The zero-point energy of springs on an infinite decorated chain of three sites per cell

Each site has a position x and a momentum p = −i∂/∂x. H is the sum of h over all shifts of the site numbers by multiples of 3. Enclose the ground-state energy per cell, e₀, for
  (a) 2h = p₁² + p₂² + p₃² + 4x₁² + 3x₂² + 4x₃² + 3(x₁ − x₂)² + 4(x₁ − x₅)² + 4(x₂ − x₃)² + (x₃ − x₆)²
  (b) 2h = p₁² + p₂² + p₃² + 3x₁² + 3x₂² + 3x₃² + 2(x₁ − x₂)² + 2(x₁ − x₅)² + 2(x₂ − x₃)² + 2(x₃ − x₆)²

Bounds are rounded outwards (lower ones down, upper ones up), and the rounded matrix W has its diagonal lowered where the proof needs it. Percentages come from the rounded numbers as printed.

(a) The potential is xᵀKx/2, with K = {K₁₁ = 11, K₁₂ = −3, K₁₅ = −4, K₂₂ = 14, K₂₃ = −4, K₃₃ = 10, K₃₆ = −1}, symmetric and periodic, with traces taken per cell. Dropping the springs gives e₀ ≥ 2 + √3/2 ≥ 2.8660, and a product of Gaussians gives e₀ ≤ ½Σ√Kᵢᵢ = √10/2 + √11/2 + √14/2 ≤ 5.1103. The exact answer is ½ tr √K, so let W be a rounded, symmetric √K. With A = ∇ + Wx and R = K − W², 2H = A†·A + ΣWᵢᵢ + xᵀRx. If R is diagonally dominant then R ⪰ 0, and ½ tr W is a lower bound. The energy of the state exp(−xᵀWx/2) exceeds that by ¼ tr(RW⁻¹), which is at most (tr R)/(4w) if W ⪰ w > 0.

Keeping only the diagonal and the bonds, take W = {W₁₁ = 2.9, W₁₂ = −0.5, W₁₅ = −0.6, W₂₂ = 3.3, W₂₃ = −0.6, W₃₃ = 2.8, W₃₆ = −0.2}.
Then R = {R₁₁ = 1.98, R₁₂ = 0.1, R₁₃ = −0.3, R₁₄ = −0.3, R₁₅ = −0.28, R₁₆ = −0.36, R₂₂ = 2.14, R₂₃ = −0.34, R₂₅ = −0.3, R₂₆ = −0.12, R₃₃ = 1.72, R₃₅ = −0.12, R₃₆ = 0.12, R₃₉ = −0.04}, whose diagonal dominates by 0.34, 0.58, 0.16. So e₀ ≥ 4.5. Gershgorin's discs give w = 1.6, and e₀ ≤ 4.5 + 5.84/(4·1.6) = 5.4125, which does not improve on the earlier upper bound.

Take W = {W₁₁ = 3.18, W₁₂ = −0.46, W₁₃ = −0.04, W₁₄ = −0.04, W₁₅ = −0.6, W₁₆ = −0.06, W₂₂ = 3.56, W₂₃ = −0.6, W₂₅ = −0.04, W₂₆ = −0.02, W₃₃ = 3.02, W₃₅ = −0.02, W₃₆ = −0.16}.
Then R = {R₁₁ = 0.3076, R₁₂ = 0.0272, R₁₃ = −0.052, R₁₄ = −0.024, R₁₅ = −0.0296, R₁₆ = −0.0052, R₁₇ = −0.0016, R₁₈ = −0.0492, R₁₉ = −0.024, R₂₂ = 0.3908, R₂₃ = −0.1144, R₂₄ = −0.0376, R₂₅ = −0.0152, R₂₆ = −0.016, R₂₈ = −0.002, R₂₉ = −0.004, R₃₃ = 0.4624, R₃₄ = −0.0172, R₃₅ = −0.0124, R₃₆ = −0.06, R₃₈ = −0.004, R₃₉ = −0.026}, whose diagonal dominates by 0.0144, 0.062, 0.0412. So e₀ ≥ 4.88. Gershgorin's discs give w = 1.78, and e₀ ≤ 4.88 + 1.1608/(4·1.78) ≤ 5.0431.

Hence 4.88 ≤ e₀ ≤ 5.0431, a gap of 7.5% of the upper bound on what the springs add (5.0431 − 2.866 = 2.1771). Numerically (uncertified) e₀ ≈ 4.9693, so the lower bound has 55% of the slack.

(b) Now K = {K₁₁ = 7, K₁₂ = −2, K₁₅ = −2, K₂₂ = 9, K₂₃ = −2, K₃₃ = 9, K₃₆ = −2}. Without springs, e₀ ≥ 3√3/2 ≥ 2.5980, and a product of Gaussians gives e₀ ≤ ½Σ√Kᵢᵢ = 3 + √7/2 ≤ 4.3229.

Take W = {W₁₁ = 2.4, W₁₂ = −0.4, W₁₅ = −0.4, W₂₂ = 2.7, W₂₃ = −0.3, W₃₃ = 2.6, W₃₆ = −0.3}.
Then R = {R₁₁ = 0.92, R₁₂ = 0.04, R₁₃ = −0.12, R₁₄ = −0.16, R₁₅ = 0.04, R₁₆ = −0.12, R₂₂ = 1.3, R₂₃ = −0.41, R₂₅ = −0.16, R₂₆ = −0.09, R₃₃ = 1.97, R₃₅ = −0.09, R₃₆ = −0.44, R₃₉ = −0.09}, whose diagonal dominates by 0.28, 0.31, 0.08. So e₀ ≥ 3.85. Gershgorin's discs give w = 1.6, and e₀ ≤ 3.85 + 4.19/(4·1.6) = 2883/640 ≤ 4.5047, which does not improve on the earlier upper bound.

Take W = {W₁₁ = 2.52, W₁₂ = −0.36, W₁₃ = −0.02, W₁₄ = −0.02, W₁₅ = −0.36, W₁₆ = −0.02, W₂₂ = 2.86, W₂₃ = −0.34, W₂₅ = −0.02, W₂₆ = −0.02, W₃₃ = 2.86, W₃₅ = −0.02, W₃₆ = −0.34, W₃₉ = −0.02}.
Then R = {R₁₁ = 0.3888, R₁₂ = −0.0848, R₁₃ = −0.0292, R₁₄ = −0.0292, R₁₅ = −0.0848, R₁₆ = −0.0292, R₁₇ = −0.0004, R₁₈ = −0.0148, R₁₉ = −0.0148, R₁,₁₂ = −0.0004, R₂₂ = 0.444, R₂₃ = −0.084, R₂₄ = −0.0148, R₂₅ = −0.0288, R₂₆ = −0.0156, R₂₈ = −0.0008, R₂₉ = −0.014, R₂,₁₂ = −0.0004, R₃₃ = 0.4712, R₃₄ = −0.0148, R₃₅ = −0.0156, R₃₆ = −0.0828, R₃₇ = −0.0004, R₃₈ = −0.014, R₃₉ = −0.0016, R₃,₁₁ = −0.0004, R₃,₁₂ = −0.0136, R₃,₁₅ = −0.0004}, whose diagonal dominates by 0.0416, 0.0416, 0.0416. So e₀ ≥ 4.12. Gershgorin's discs give w = 1.72, and e₀ ≤ 4.12 + 1.304/(4·1.72) ≤ 4.3096.

Hence 4.12 ≤ e₀ ≤ 4.3096, a gap of 11% of the upper bound on what the springs add (4.3096 − 2.598 = 1.7116). Numerically e₀ ≈ 4.2332, so the lower bound has 60% of the slack.